A one-dimensional cluster A₂BC with contact forces

The real line holds two bosons A of mass 1, one particle B of mass 5 and one particle C of mass 1. H = Σpᵢ²/2mᵢ + Σgᵢⱼδ(xᵢ − xⱼ) over six pairs (ħ = 1), where g(AA) = −4, g(AB) = −1, g(AC) = −4 and g(BC) = −4. Is A₂BC stable, and where is the bottom E of its spectrum?

Decimal bounds, including those on the margin of stability, are rounded outwards (lower ones down, upper ones up). Percentages come from the printed bounds.

A pair of reduced mass μ has the cusp exp(−κ|x|), with κ = −μg: κ(AA) = 4 × 1/2 = 2, κ(AB) = 1 × 5/6 = 5/6, κ(AC) = 4 × 1/2 = 2 and κ(BC) = 4 × 5/6 = 10/3. So A₂ is bound at −½ × 2 × 4 = −4, AB is bound at −½ × 5/6 × 1 = −5/12, AC is bound at −½ × 2 × 4 = −4 and BC is bound at −½ × 10/3 × 4 = −20/3.

Hall–Post: the internal kinetic energy is the sum of the pairs' relative ones with weights (mᵢ + mⱼ)/8, and each weight divides that pair's energy. That gives E ≥ −4/(1/4) − 2 × (5/12)/(3/4) − 2 × 4/(1/4) − (20/3)/(3/4) = −58.

Barta: E is at least the least Hψ/ψ of any positive ψ. The product ψ of the six cusps cancels every δ, and decays in each gap at the rate a = Σκ of the pairs spanning it. With vᵢ = −∂ᵢ ln ψ/mᵢ, the six orderings up to reflection have
ordering | a | v | Hψ/ψ = −Σ½mv² | probability
AABC | 29/6, 17/3, 22/3 | −29/6, −5/6, −1/3, 22/3 | −841/72 − 25/72 − 5/18 − 242/9 = −1411/36 | 0.1694
AACB | 29/6, 17/3, 5 | −29/6, −5/6, 2/3, 1 | −841/72 − 25/72 − 2/9 − 5/2 = −59/4 | 0.2485
ABAC | 29/6, 49/6, 22/3 | −29/6, −2/3, 5/6, 22/3 | −841/72 − 10/9 − 25/72 − 242/9 = −1441/36 | 0.1176
ABCA | 29/6, 49/6, 29/6 | −29/6, −2/3, 10/3, 29/6 | −841/72 − 10/9 − 50/9 − 841/72 = −1081/36 | 0.1784
ACAB | 29/6, 49/6, 5 | −29/6, −10/3, 19/6, 1 | −841/72 − 50/9 − 361/72 − 5/2 = −99/4 | 0.1724
BAAC | 5, 49/6, 22/3 | −1, −19/6, 5/6, 22/3 | −5/2 − 361/72 − 25/72 − 242/9 = −139/4 | 0.1137
The least value, in ABAC, proves E ≥ −1441/36 ≥ −40.0278. The probabilities go as 1/Πa, and averaging with their unrounded values gives E ≤ −27243/953 ≤ −28.5865.

The v need not be a gradient. Squaring ∂ᵢ + mᵢvᵢ proves E ≥ −max Σ½mv² whenever the separation speeds of two neighbours, before and after their exchange, add up to at least −2g: 8 for AA, 2 for AB, 8 for AC and 8 for BC. The optimum rounds to this, with v reversed and negated in mirror images.
ordering | v | Σ½mv²
AABC | −4.83, −0.83, −0.07, 6.01 | 30.0812
AACB | −6.3, −2.3, −0.17, 1.75 | 30.1607
ABAC | −4.03, −0.61, 0.63, 6.46 | 30.11495
ABCA | −4.27, −0.84, 3.16, 5.33 | 30.0777
ACAB | −5.9, −3.17, 2.7, 1.27 | 30.1067
BAAC | −1.13, −2.55, 1.45, 6.72 | 30.07395
In AABC, for instance, AA has 2 × 4 = 8, AB has 0.76 + 1.24 = 2 with ABAC and BC has 6.08 + 1.92 = 8 with AACB. Hence E ≥ −30.1607.

For an upper bound, let the rate in a gap depend freely on the two groups that it separates: a = 5.1 for A–ABC, 6.3 for B–A₂C, 6.7 for C–A₂B, 6.5 for A₂–BC and 8.3 for AB–AC.
ordering | probability, rounded to sum to 1 | v | Σ½mv² | contacts Σga
AABC | 0.1872 | −5.1, −1.4, −0.04, 6.7 | 36.43 | −20.4 − 6.5 − 26.8 = −53.7
AACB | 0.1991 | −5.1, −1.4, 0.2, 1.26 | 17.97 | −20.4 − 26 − 25.2 = −71.6
ABAC | 0.1466 | −5.1, −0.64, 1.6, 6.7 | 37.75 | −5.1 − 8.3 − 26.8 = −40.2
ABCA | 0.1926 | −5.1, −0.64, 3.2, 5.1 | 32.15 | −5.1 − 33.2 − 20.4 = −58.7
ACAB | 0.1559 | −5.1, −3.2, 2, 1.26 | 24.09 | −20.4 − 33.2 − 6.3 = −59.9
BAAC | 0.1186 | −1.26, −2, 1.6, 6.7 | 29.69 | −6.3 − 33.2 − 26.8 = −66.3
The unrounded entries give E ≤ −29.3043, and sums of 3, 8 and 24 such functions, with identical particles told apart and then symmetrized, give −29.4647, −29.5988 and −29.6444 (1.4 s).

Against E ≤ −29.6444, relative gaps are 96% for Hall–Post, 35% for Barta and 1.5% for the unrounded v, whose bound is −30.1006 (20 ms). Uncertified, the optimum's multipliers (and the trial state) give probability 0.207 (0.207) to ABCA, 0.214 (0.197) to AABC and 0.147 (0.177) to AACB, the trial state's three likeliest orderings, while ⟨δ⟩ is 2.96 (2.96) for AA, 2.78 (2.89) for AB, 3.19 (3.11) for AC and 4.33 (4.19) for BC.

The same bound on the fragments gives thresholds of −16 for B + A₂C, at least −13.7960 for A + ABC, −32/3 for A₂ + BC, at least −5.8066 for C + A₂B and −53/12 for AB + AC. So A₂BC is stable, by at least 13.6444 and at most 14.1006, against B + A₂C.